Sums of squares for the XZ chain with second-neighbour bonds

Each site n ∈ ℤ has a spin ½, with Pauli matrices Xₙ, Yₙ, Zₙ, and

H = Σₙ [−XₙXₙ₊₁ − 0.75 ZₙZₙ₊₁ + XₙXₙ₊₂ + ZₙZₙ₊₂].

Bound the ground-state energy per site, e, by writing H as a constant plus squares.

Bounds are rounded outwards (lower ones down, upper ones up), but values after ≈ are rounded to the nearest. Gaps come from the printed numbers.

Term by term, e ≥ −3.75. Anticommuting terms do better: (−X₁X₂ − 0.75Z₂Z₃)² = 1.5625 and (X₁X₃ + Z₃Z₅)² = 2, so e ≥ −1.25 − √2 ≥ −2.665.

A square A†A has a nonnegative mean, and a Pauli string's lies in [−1, 1]. Write ≃ for equality once summed over translates.
A = 10 − 4X₂X₃ − 3Z₃Z₄ + 7X₁X₃ + 7Z₃Z₅ has A†A = 223 − 56X₁X₂ − 80X₂X₃ − 60Z₃Z₄ − 42Z₄Z₅ + 140X₁X₃ + 140Z₃Z₅ ≃ 223 − 136X₁X₂ − 102Z₁Z₂ + 140X₁X₃ + 140Z₁Z₃.
The summand of H is then ≃ (1/140) A†A − 223/140 − (1/35) X₁X₂ − (3/140) Z₁Z₂, so e ≥ −223/140 − 1/35 − 3/140 = −23/14 ≈ −1.6429.

A better choice:
B = 8 − 2Z₂Z₃ − 2X₃X₄ + Y₁Y₃ + 5Z₁Z₃ + 5X₃X₅ has B†B = 123 − 20Z₁Z₂ − 32Z₂Z₃ − 32X₃X₄ − 20X₄X₅ − 10X₁X₃ + 16Y₁Y₃ + 80Z₁Z₃ + 80X₃X₅ ≃ 123 − 52X₁X₂ − 52Z₁Z₂ + 70X₁X₃ + 16Y₁Y₃ + 80Z₁Z₃.
C = 5 − 5X₁X₂ − 5X₂X₃ + 5X₁X₃ − 2Y₁Y₃ + 2Z₁Z₃ has C†C = 108 − 100X₁X₂ − 100X₂X₃ + 108X₁X₃ − 40Y₁Y₃ + 40Z₁Z₃ ≃ 108 − 200X₁X₂ + 108X₁X₃ − 40Y₁Y₃ + 40Z₁Z₃.
D = 5 − 5Z₁Z₂ − 5Z₂Z₃ + 2X₁X₃ − 2Y₁Y₃ + 5Z₁Z₃ has D†D = 108 − 100Z₁Z₂ − 100Z₂Z₃ + 40X₁X₃ − 40Y₁Y₃ + 108Z₁Z₃ ≃ 108 − 200Z₁Z₂ + 40X₁X₃ − 40Y₁Y₃ + 108Z₁Z₃.
The summand of H is then ≃ 0.0095 B†B + 0.0025 C†C + 0.0013 D†D − 1.5789 − 0.006 X₁X₂ + 0.004 Z₁Z₂ + 0.013 X₁X₃ − 0.0004 Z₁Z₃, so e ≥ −1.5789 − 0.006 − 0.004 − 0.013 − 0.0004 = −1.6023.

Matrix-product states of bond dimension χ give e ≤ −1.194 (χ = 2), −1.306 (χ = 4), −1.325 (χ = 8), −1.332 (χ = 16) and −1.335 (χ = 32). From its unrounded means, the best has ⟨B†B⟩ = 19.32, ⟨C†C⟩ = 17.5 and ⟨D†D⟩ = 18.4. With their weights these contribute 0.184 + 0.044 + 0.024 = 0.252 to its excess of about 0.267 over −1.6023, and the leftover strings the rest. The best product state found has −1.096, which puts the correlation energy at about 0.239. Gaps to −1.335 below are fractions of that.

A semidefinite program finds the best squares built from all strings, of limited length, in a window of sites, with leftover terms of H bounded by their size:

most factors | most sites spanned | window | strings | e ≥ | gap | time
1 | 1 | 4 | 13 | −2.196 | 360% | 0.01 s
1 | 1 | 12 | 37 | −2.196 | 360% | 0.01 s
2 | 2 | 4 | 40 | −2.00001 | 278% | 0.01 s
2 | 2 | 10 | 112 | −2.00001 | 278% | 0.03 s
2 | 3 | 6 | 100 | −1.536 | 84% | 0.04 s
3 | 3 | 4 | 112 | −2.00001 | 278% | 0.03 s
3 | 3 | 6 | 208 | −1.489 | 64% | 0.1 s
2 | 3 | 10 | 184 | −1.496 | 67% | 0.2 s
3 | 3 | 8 | 304 | −1.454 | 50% | 0.5 s
3 | 3 | 12 | 496 | −1.427 | 38% | 4 s
3 | 4 | 6 | 397 | −1.468 | 56% | 0.5 s
4 | 4 | 6 | 640 | −1.468 | 56% | 2 s

So −1.427 ≤ e ≤ −1.335. The lower bound comes from the row (3, 3, 12), by a separate certificate that is not printed.

uncertified mean | best row's optimum | trial state
XₙXₙ₊₁ | 0.105 | 0.103
ZₙZₙ₊₁ | 0.076 | 0.086
XₙXₙ₊₂ | −0.605 | −0.566
ZₙZₙ₊₂ | −0.659 | −0.602
YₙYₙ₊₂ | −0.442 | −0.381